Raising a 2-RDM bound without knowing the answer: 11 electrons in 9 orbitals of the radical CN=C=[N]

The radical C₂H₃N₂ (SMILES CN=C=[N], with its heavy atoms numbered from the left). Bond lengths in Å: N2–C3 1.25; C3–N4 1.17; C1–H6, C1–H7 1.10. We keep 11 electrons in 9 atom-centred combinations of ROHF/cc-pVDZ orbitals of the doublet, and freeze the other 18. They are 1 = sp(C1→H6), 2 = s(H6), 3 = sp(C1→H7), 4 = s(H7), 5 = sp(N4), 6 = sp(N2), 7 = p(N2), 8 = p(C3), 9 = p(N4).

H = Σ h_pq E_pq + ½ Σ (pq|rs)(E_pq E_rs − δ_qr E_ps), where E_pq = a_p†a_q + b_p†b_q, and a and b annihilate up and down electrons. Our bounds are for this finite model, defined by these rounded integrals, with h_pq = h_qp, (pq|rs) = (qp|rs) = (rs|pq) and all others zero. Repulsion integrals under 3 were replaced by their mean field. All energies are in millihartree.
h11 = −3543, h22 = −2793, h33 = −3543, h44 = −2793, h55 = −3349, h66 = −3923, h77 = −3840, h88 = −3193, h99 = −3210, h12 = −394, h13 = −81, h14 = −75, h15 = 3, h16 = −26, h17 = 70, h18 = −5, h19 = 1, h23 = −75, h24 = −26, h25 = −1, h26 = −3, h27 = −2, h28 = −3, h29 = 4, h34 = −394, h35 = 3, h36 = −26, h37 = −70, h38 = 5, h39 = −1, h45 = −1, h46 = −3, h47 = 2, h48 = 3, h49 = −4, h56 = −4, h78 = −137, h79 = −1, h89 = −133
(11|11) = 799, (11|22) = 496, (11|33) = 652, (11|44) = 379, (11|55) = 131, (11|66) = 302, (11|77) = 326, (11|88) = 201, (11|99) = 143, (22|22) = 804, (22|33) = 379, (22|44) = 267, (22|55) = 114, (22|66) = 235, (22|77) = 245, (22|88) = 164, (22|99) = 123, (33|33) = 799, (33|44) = 496, (33|55) = 131, (33|66) = 302, (33|77) = 326, (33|88) = 201, (33|99) = 143, (44|44) = 804, (44|55) = 114, (44|66) = 235, (44|77) = 245, (44|88) = 164, (44|99) = 123, (55|55) = 764, (55|66) = 193, (55|77) = 191, (55|88) = 322, (55|99) = 654, (66|66) = 716, (66|77) = 626, (66|88) = 341, (66|99) = 215, (77|77) = 729, (77|88) = 364, (77|99) = 216, (88|88) = 649, (88|99) = 383, (99|99) = 734
(12|12) = 17, (13|13) = 67, (14|14) = 6, (23|23) = 6, (34|34) = 17, (58|58) = 5, (59|59) = 93, (67|67) = 62, (68|68) = 3, (78|78) = 6, (89|89) = 8
(11|12) = 5, (11|13) = 30, (11|14) = 17, (11|16) = −10, (11|17) = 12, (11|23) = 6, (11|24) = −6, (11|26) = −4, (11|34) = −22, (11|36) = −4, (11|37) = −5, (11|46) = −3, (11|67) = −5, (11|89) = −4, (22|12) = 33, (22|13) = 25, (22|14) = 11, (22|16) = −6, (22|17) = 6, (22|23) = −15, (22|24) = −7, (22|26) = −8, (22|34) = −7, (22|67) = −11, (33|12) = −22, (33|13) = 30, (33|14) = 6, (33|16) = −4, (33|17) = 5, (33|23) = 17, (33|24) = −6, (33|26) = −3, (33|34) = 5, (33|36) = −10, (33|37) = −12, (33|46) = −4, (33|67) = 5, (33|89) = −4, (44|12) = −7, (44|13) = 25, (44|14) = −15, (44|23) = 11, (44|24) = −7, (44|34) = 33, (44|36) = −6, (44|37) = −6, (44|46) = −8, (44|67) = 11, (55|13) = −5, (55|78) = −10, (55|79) = 12, (55|89) = −19, (66|13) = −8, (66|14) = 4, (66|17) = 3, (66|23) = 4, (66|26) = 5, (66|27) = −4, (66|37) = −3, (66|46) = 5, (66|47) = 4, (66|78) = −6, (66|79) = 8, (66|89) = −10, (77|12) = −4, (77|13) = −17, (77|14) = 5, (77|23) = 5, (77|26) = 4, (77|27) = −3, (77|34) = −4, (77|46) = 4, (77|47) = 3, (77|78) = −3, (77|79) = 10, (77|89) = −12, (88|12) = −3, (88|13) = −11, (88|34) = −3, (88|78) = −5, (88|79) = −3, (88|89) = −9, (99|13) = −6, (99|78) = −13, (99|79) = 12, (99|89) = −8
(12|13) = 7, (13|14) = −5, (13|16) = −3, (13|23) = −5, (13|34) = 7, (13|36) = −3, (57|59) = 4, (58|59) = −12, (67|68) = −3

We want a good lower bound on the energy E of the lowest doublet, and will compare with a trial state only at the end. The variational 2-RDM (two-electron reduced density matrix) lower bound, or bootstrap, is a semidefinite program. Its unknowns are the one- and two-body moments (expectation values), and it minimizes ⟨H⟩ under conditions that the true state meets. The moments that it finds, the minimizer, need not be those of any state. They can be taken real, and averaged over spin rotations. For an open shell, averaging over rotations makes the program smaller but the bound weaker. We start with the sum rules ⟨N⟩ = 11, ⟨E_pq N⟩ = 11⟨E_pq⟩ and ⟨S²⟩ = ¾, and with ⟨O†O⟩ ≥ 0 for every O that removes two electrons (the P condition), adds two (Q) or moves one (G). At each step we try further conditions, going on to larger ones, up to a limit, if none gains much. We shortlist them by their results, and from that list keep the cheapest that gains at least three quarters as much as the best.

For orbital 1, say, α1 = a1†a1, β1 = b1†b1, α1′ = 1 − α1, n1 = E11, m1 = 2 − n1, q1 = n1 − 1, S1 is its spin, and s1 projects on single occupation. Numbers are computed in floating point unless they are called proved. Proved bounds are rounded outwards. Unproved energies and gains can be off by 1 in their last digit, as we round them so that they add up. Working uses the printed numbers, an expectation value given without working uses the unrounded moments, and a 0 may be a small number rounded.

Step 1. P, Q and G give −23305.532. We show a few of the moments, rounded, in units of 10⁻⁴.
moment | meaning | minimizer
q2 | excess electrons in s(H6) | −1256
q4 | excess electrons in s(H7) | −1256
q1 | excess electrons in sp(C1→H6) | 1176
q1q2 | excess electrons in sp(C1→H6) times excess electrons in s(H6) | −3990
q3q4 | excess electrons in sp(C1→H7) times excess electrons in s(H7) | −3990
q8q9 | excess electrons in p(C3) times excess electrons in p(N4) | −2086
S1·S2 | spin correlation of sp(C1→H6) and s(H6) | −4263
S3·S4 | spin correlation of sp(C1→H7) and s(H7) | −4263
S8·S9 | spin correlation of p(C3) and p(N4) | −3428
E21 | an electron from sp(C1→H6) to s(H6) | 9549
E43 | an electron from sp(C1→H7) to s(H7) | 9549
E98 | an electron from p(C3) to p(N4) | 7231

Erdahl's T1 condition is ⟨O†O + OO†⟩ ≥ 0 for any sum O of products of three annihilators. The three-body terms cancel. T2 is like T1, but for products of a creator followed by two annihilators. The negative eigenvalues of the whole T1 matrix, over spin orbitals, add up to −2681 in those units, with most weight on products of the orbitals 789 (13%), 127 (7%), 347 (7%) and 129 (4%). Those of T2 add up to −11438, led by 8†78 (3%), 8†89 (2%), 8†79 (2%) and 9†78 (2%).

To find the numbered tests, we scan thousands of simple inequalities at the minimizer, and pick a few that it breaks, favouring short ones with a large estimated gain.

(1) X = α7 + α8 + α9 − 1 takes integer values, so X(X − 1) ≥ 0.
⟨½X(X − 1)⟩ = ⟨1 − α7 − α8 − α9 + α7α8 + α7α9 + α8α9⟩ = 10000 − 5313 − 5104 − 4728 + 1537 + 2813 + 752 = −43, which is impossible.

(2) The spin of p(N2) can couple to sp(N4) only while that holds one electron, and S5·S7 is −¾ in a singlet and ¼ in a triplet. So S5·S7 ≤ ¼ s5.
⟨¼ s5 − S5·S7⟩ = ¼(2) − 12 = −11.5, which is impossible.

T2′ extends T2 by letting each of its two squares add its own single annihilators, on any of the same orbitals, to O. Braces limit O to some orbitals. Three sets in braces give the orbitals for each of O's three factors. We can ask that a few orbitals have a positive reduced density matrix, with only the electron numbers and spins that the other orbitals can complete. Its higher moments are new unknowns, shared with any other condition on those orbitals.
A condition's cost is its number of Lagrange multipliers: one for an equation or inequality, and r(r + 1)/2 for each spin block with r rows, which makes 10044 for P, Q and G. Its least eigenvalue is that of its matrix at the current minimizer, in the moments' units, with a row for each distinct product of operators. Its gain is the rise in the bound when we add it and solve again. A density matrix has a row for each allowed state. Higher moments are chosen to make the least eigenvalue as large as possible, even where kept conditions share them.
To search for good orbitals for a type of condition, we estimate the gains of many choices, solve with up to three of the most promising, and list the best. Other candidates may just take the orbitals of a numbered test. In all we solve with 15 conditions, and list 10.
condition | cost | least eigenvalue | gain
(1) alone | 1 | – | 0.247
density matrix of {5,7} | 15 | −5.8 | 0.042
(2) for every choice of orbitals | 72 | – | 0.064
(1) for every choice of orbitals | 84 | – | 0.247
density matrix of {7,8,9} | 105 | −6.5 | 1.185
T1 on {3,7,8,9} | 220 | −60 | 0.537
T1 on {2,9}{6,7}{1,3,8} | 378 | −79 | 1.253
density matrices of all pairs | 540 | −5.8 | 0.072
T2′ on {7,8,9} | 606 | −94 | 0.721
T2 on {1,3,7,8,9}†{8,9}{7,8,9} | 940 | −123 | 1.330
We keep the density matrix of {7,8,9}, and the bound rises to −23304.347.

Step 2. From here on we mostly pick moments that have changed a lot, or that a test below depends on.
moment | meaning | last minimizer | minimizer
q7q8 | excess electrons in p(N2) times excess electrons in p(C3) | −1373 | −1432
q8q9 | excess electrons in p(C3) times excess electrons in p(N4) | −2086 | −2159
S1·S9 | spin correlation of sp(C1→H6) and p(N4) | 8 | −24
S7·S8 | spin correlation of p(N2) and p(C3) | −2485 | −2365
E98 | an electron from p(C3) to p(N4) | 7231 | 7277

The negative eigenvalues of T1 add up to −2084, led by 789 (8%), 127 (7%), 347 (7%) and 128 (3%). Those of T2 add up to −9786, led by 7†12 (2%), 7†34 (2%), 8†79 (1%) and 8†12 (1%).

(3) This tests the amplitude for moving an electron from sp(C1→H6) to p(C3) with the T1 operators u = a7a8a9, v = a1a7a9 and w = a3a7a9, writing (u,v) for ⟨u†v + vu†⟩.
(u,u) = ⟨α7α8α9 + α7′α8′α9′⟩ = ⟨1 − α7 − α8 − α9 + α7α8 + α7α9 + α8α9⟩ = 12
(v,v) = ⟨α1α7α9 + α1′α7′α9′⟩ = ⟨1 − α1 − α7 − α9 + α1α7 + α1α9 + α7α9⟩ = 2702
(w,w) = ⟨α3α7α9 + α3′α7′α9′⟩ = ⟨1 − α3 − α7 − α9 + α3α7 + α3α9 + α7α9⟩ = 2702
(u,v) = ⟨a8†a1 − a8†a1α7 − a8†a1α9⟩ = −225
(u,w) = ⟨a8†a3 − a8†a3α7 − a8†a3α9⟩ = 225
(v,w) = ⟨−a3†a1 + a3†a1α7 + a3†a1α9⟩ = 178
For O = 14u + v − w, (O,O) = 196(12) + 2702 + 2702 + 28(−225) − 28(225) − 2(178) = −5200, which is impossible.

We solve with 14 conditions, and list 9.
condition | cost | least eigenvalue | gain
(3) alone | 1 | – | 0.574
(3) with any coefficients | 6 | −28 | 0.580
T1 on {5,7,8,9} | 220 | −8.5 | 0.144
T1 on {7}{1,3,6,8}{2,4,7,9} | 484 | −33 | 1.317
density matrices of all pairs | 540 | −5.4 | 0.034
T2′ on {3,4,7} | 606 | −15 | 0.038
T2 on {1,3,7,8,9}†{8,9}{7,8,9} | 940 | −32 | 0.731
density matrix of {1,7,8,9} | 944 | −0.66 | 0.693
T2 on {7,8,9}†{1,7,8}{3,7,9} | 1626 | −25 | 0.455
We keep T1 on {7}{1,3,6,8}{2,4,7,9}, and the bound rises to −23303.030.

Step 3.
moment | meaning | last minimizer | minimizer
q1q4 | excess electrons in sp(C1→H6) times excess electrons in s(H7) | 80 | 65
S1·S7 | spin correlation of sp(C1→H6) and p(N2) | −281 | −246
S2·S4 | spin correlation of s(H6) and s(H7) | 132 | 121
S3·S7 | spin correlation of sp(C1→H7) and p(N2) | −281 | −246
E21 | an electron from sp(C1→H6) to s(H6) | 9547 | 9557

The negative eigenvalues of T1 add up to −1876, led by 129 (4%), 349 (4%), 127 (4%) and 347 (4%). Those of T2 add up to −9153, led by 8†12 (1%), 8†34 (1%), 9†12 (1%) and 9†34 (1%).

(4) This tests the amplitude for moving an electron from sp(C1→H6) to sp(C1→H7) with the T1 operators u = a1a2a4, v = a2a3a4 and w = a1a4a6.
(u,u) = ⟨α1α2α4 + α1′α2′α4′⟩ = ⟨1 − α1 − α2 − α4 + α1α2 + α1α4 + α2α4⟩ = 89
(v,v) = ⟨α2α3α4 + α2′α3′α4′⟩ = ⟨1 − α2 − α3 − α4 + α2α3 + α2α4 + α3α4⟩ = 89
(w,w) = ⟨α1α4α6 + α1′α4′α6′⟩ = ⟨α6′ + α1α4 − α1α6′ − α4α6′⟩ = 2446
(u,v) = ⟨a3†a1 − a3†a1α2 − a3†a1α4⟩ = 86
(u,w) = ⟨a2†a6 − a2†a6α1 − a2†a6α4⟩ = 94
(v,w) = ⟨−a2†a3†a6a1⟩ = −100
For O = 12u − 12v − w, (O,O) = 144(89) + 144(89) + 2446 − 288(86) − 24(94) + 24(−100) = −1346, which is impossible.

We solve with 17 conditions, and list 10.
condition | cost | least eigenvalue | gain
(4) alone | 1 | – | 0.033
(4) with any coefficients | 6 | −4.2 | 0.033
density matrices of all pairs | 540 | −3.5 | 0.014
T2′ on {5,7,9} | 606 | −9.6 | 0.015
T2 on {8,9}†{1,2}{1,2,4,6,7} | 633 | −21 | 0.087
T1 on {1,2,3,4,7} | 875 | −14 | 0.483
density matrix of {1,2,3,4} | 944 | −0.42 | 0.808
T1 on {1,3,5,7,8,9} | 2695 | −19 | 0.608
T2′ on {1,2,3,4} | 2928 | −18 | 0.256
T2′ on {2,7,8,9}†{7,8,9}{1,3,7,8,9} | 5322 | −39 | 0.956
We keep the density matrix of {1,2,3,4}, and the bound rises to −23302.222.

Step 4.
moment | meaning | last minimizer | minimizer
m5 | holes in sp(N4) | 71 | 70
q2q4 | excess electrons in s(H6) times excess electrons in s(H7) | −41 | −61
S1·S4 | spin correlation of sp(C1→H6) and s(H7) | −115 | −123
S5·S7 | spin correlation of sp(N4) and p(N2) | 7 | 9
E21 | an electron from sp(C1→H6) to s(H6) | 9557 | 9567

The negative eigenvalues of T1 add up to −1380, led by 789 (5%), 127 (5%), 347 (5%) and 129 (4%). Those of T2 add up to −6274, led by 8†12 (1%), 8†34 (1%), 8†79 (1%) and 7†12 (1%).

(5) W = S3·S5 − 2 S5·S7 vanishes unless sp(N4) has an unpaired electron. If only orbital 3 has one too, W ≥ −¾, and if only 7 has, W ≥ −½. If both have, W is −¼ in the quartet and ¼ ± ½√7 in the doublets. So, rounding down, W ≥ −(9/8) s5.
⟨(9/8) s5 + S3·S5 − 2 S5·S7⟩ = (9/8)(2) + 0 − 2(9) = −15.75, which is impossible.

(6) While sp(N4) holds one electron, the other orbitals have spin 0 or 1, to make ½ in all. Then S5·S = ½(S² + S5² − (S − S5)²) is ¾ or −¼. So S5·S ≤ ¾ s5.
⟨S5·S⟩ = ⟨¾ s5 + S1·S5 + S2·S5 + S3·S5 + S4·S5 + S5·S6 + S5·S7 + S5·S8 + S5·S9⟩ = ¾(2) + 0 + 0 + 0 + 0 + 0 + 9 + 2 + 0 = 12.5
⟨¾ s5 − S5·S⟩ = ¾(2) − 12.5 = −11, which is impossible.

We solve with 9 conditions, and list 7.
condition | cost | least eigenvalue | gain
(5) alone | 1 | – | 0.019
(6) alone | 1 | – | 0.028
(6) for every choice of orbitals | 9 | – | 0.028
density matrices of {3,7,8,9} and {5,7,8,9} | 1888 | −0.51 | 0.817
T2′ on {2,7,8,9}†{7,8,9}{1,3,7,8,9} | 5322 | −37 | 0.873
T2 on {1,3,4,7,8,9}†{3,8,9}{4,7,8} | 6429 | −31 | 0.471
T1 on {1,2,3,4,6,7,9} | 6958 | −25 | 1.103
We keep T2′ on {2,7,8,9}†{7,8,9}{1,3,7,8,9}, and the bound rises to −23301.349.

Step 5.
moment | meaning | last minimizer | minimizer
m5 | holes in sp(N4) | 70 | 55
S1·S9 | spin correlation of sp(C1→H6) and p(N4) | −33 | −55
S4·S9 | spin correlation of s(H7) and p(N4) | 91 | 73
E21 | an electron from sp(C1→H6) to s(H6) | 9567 | 9570
E87 | an electron from p(N2) to p(C3) | 5724 | 5731

The negative eigenvalues of T1 add up to −1237, led by 347 (5%), 127 (5%), 789 (4%) and 349 (4%). Those of T2 add up to −5430, led by 7†34 (2%), 8†34 (2%), 7†12 (1%) and 9†34 (1%).

We solve with 8 conditions, and list 5.
condition | cost | least eigenvalue | gain
density matrices of all pairs | 540 | −5.0 | 0.014
density matrix of {5,7,8,9} | 944 | −0.33 | 0.403
T1 on {1,2,3,4,6,7} | 2695 | −20 | 0.604
T2′ on {5,7,8,9} | 2928 | −15 | 0.061
T1 on {1,2,3,4,6,7,9} | 6958 | −29 | 1.025
We keep T1 on {1,2,3,4,6,7,9}, and the bound rises to −23300.324.

Step 6.
moment | meaning | last minimizer | minimizer
S1·S9 | spin correlation of sp(C1→H6) and p(N4) | −55 | −38
S3·S7 | spin correlation of sp(C1→H7) and p(N2) | −248 | −221
S4·S7 | spin correlation of s(H7) and p(N2) | 185 | 162
E21 | an electron from sp(C1→H6) to s(H6) | 9570 | 9581
E43 | an electron from sp(C1→H7) to s(H7) | 9568 | 9579

The negative eigenvalues of T1 add up to −714, led by 348 (5%), 347 (4%), 399 (4%) and 128 (4%). Those of T2 add up to −3567, led by 8†34 (2%), 4†34 (2%), 8†12 (1%) and 3†34 (1%).

We solve with 8 conditions, and list 6.
condition | cost | least eigenvalue | gain
density matrix of {5,7,8,9} | 944 | −0.34 | 0.455
density matrices of {1,3,5,7} and {5,7,8,9} | 1888 | −0.34 | 0.474
T1 on {1,2,3,4,6,7} | 2695 | 0.09 | 0.000
T1 on {2,3,5,6,7,8,9} | 6958 | −20 | 0.387
T1 on {1,2,4,5,6,7,8,9} | 15792 | −25 | 0.510
T2′ on {5,6,7,8,9}†{2,3,7,8,9}{3,5,7,8,9} | 19870 | −22 | 0.577
The last addition has cut the gain of T1 on {1,2,3,4,6,7} from 0.604 to 0.000. We keep the density matrix of {5,7,8,9}, and the bound rises to −23299.869.

Step 7.
moment | meaning | last minimizer | minimizer
S4·S8 | spin correlation of s(H7) and p(C3) | −92 | −84
S5·S7 | spin correlation of sp(N4) and p(N2) | 11 | 0
S7·S8 | spin correlation of p(N2) and p(C3) | −2409 | −2382
E71 | an electron from sp(C1→H6) to p(N2) | −1588 | −1590
E98 | an electron from p(C3) to p(N4) | 7231 | 7257

The negative eigenvalues of T1 add up to −786, led by 348 (5%), 349 (5%), 128 (4%) and 347 (4%). Those of T2 add up to −3999, led by 8†34 (2%), 8†48 (2%), 8†38 (1%) and 8†12 (1%).

condition | cost | least eigenvalue | gain
density matrices of all pairs | 540 | −0.11 | 0.000
T2 on {1,3,4,7,8,9}†{4,7,8,9}{3,4,7,8,9} | 12270 | −36 | 0.023
T2′ on {5,6,7,8,9}†{2,3,7,8,9}{3,5,7,8,9} | 19870 | −6.5 | 0.170
all of T1 | 32490 | −40 | 0.765
We keep all of T1, and the bound rises to −23299.104.

We stop here, at our limit of seven steps.

How much is still missing? The bound has risen by 6.428, while the sum of T2's negative eigenvalues, in units of 10⁻⁴, has gone from −11438 to −720. But that sum can't see what T2 itself misses, so a small one doesn't mean a small gap. To know, we need an upper bound.
A configuration lists the number of electrons in each orbital. The upper bound comes from a trial state, here the lowest doublet eigenvector, at −23297.131. Its main configurations, with their weights rounded down, are 111122111 18.8%, 112022111 8.8%, 201122111 8.8%, 021122111 4.6%, 110222111 4.6%, 111122120 4.2%. So the gap was 8.401 and is now 1.973, with 77% of it closed.

These seven additions cost 47247. Leaving out each addition in turn would lose 0.000, 0.000, 0.153, 0.216, 0.000, 0.186 and 0.765. So T1 on {1,2,3,4,6,7,9}, for one, could now be dropped. For comparison, P, Q and G would leave 3.015 with all of T1 at a cost of 32490, or 0.146 with all of T2′ at a cost of 332028.

For the member of the multiplet with Sz = S, which S₊ annihilates, instead of the average over rotations, P, Q and G alone would cost 29151 and leave an energy gap of 3.052.

For the conditions that we kept, the Lagrange multipliers write H as a constant plus terms with nonnegative expectation values (a sum-of-squares certificate, too long to print). Rounding them and the trial state, checking in exact arithmetic and rounding the result outwards proves −23299.105 ≤ E ≤ −23297.130.
Evaluating the certificate in the trial state shows where the remaining gap is, rounded so as to add up: 0.004 in P, 0.131 in Q, 0.612 in G, 0.004 in the density matrix of {7,8,9}, 0.056 in the density matrix of {1,2,3,4}, 0.224 in T2′ on {2,7,8,9}†{7,8,9}{1,3,7,8,9}, 0.058 in the density matrix of {5,7,8,9} and 0.884 in all of T1. The other conditions have under 0.001 each.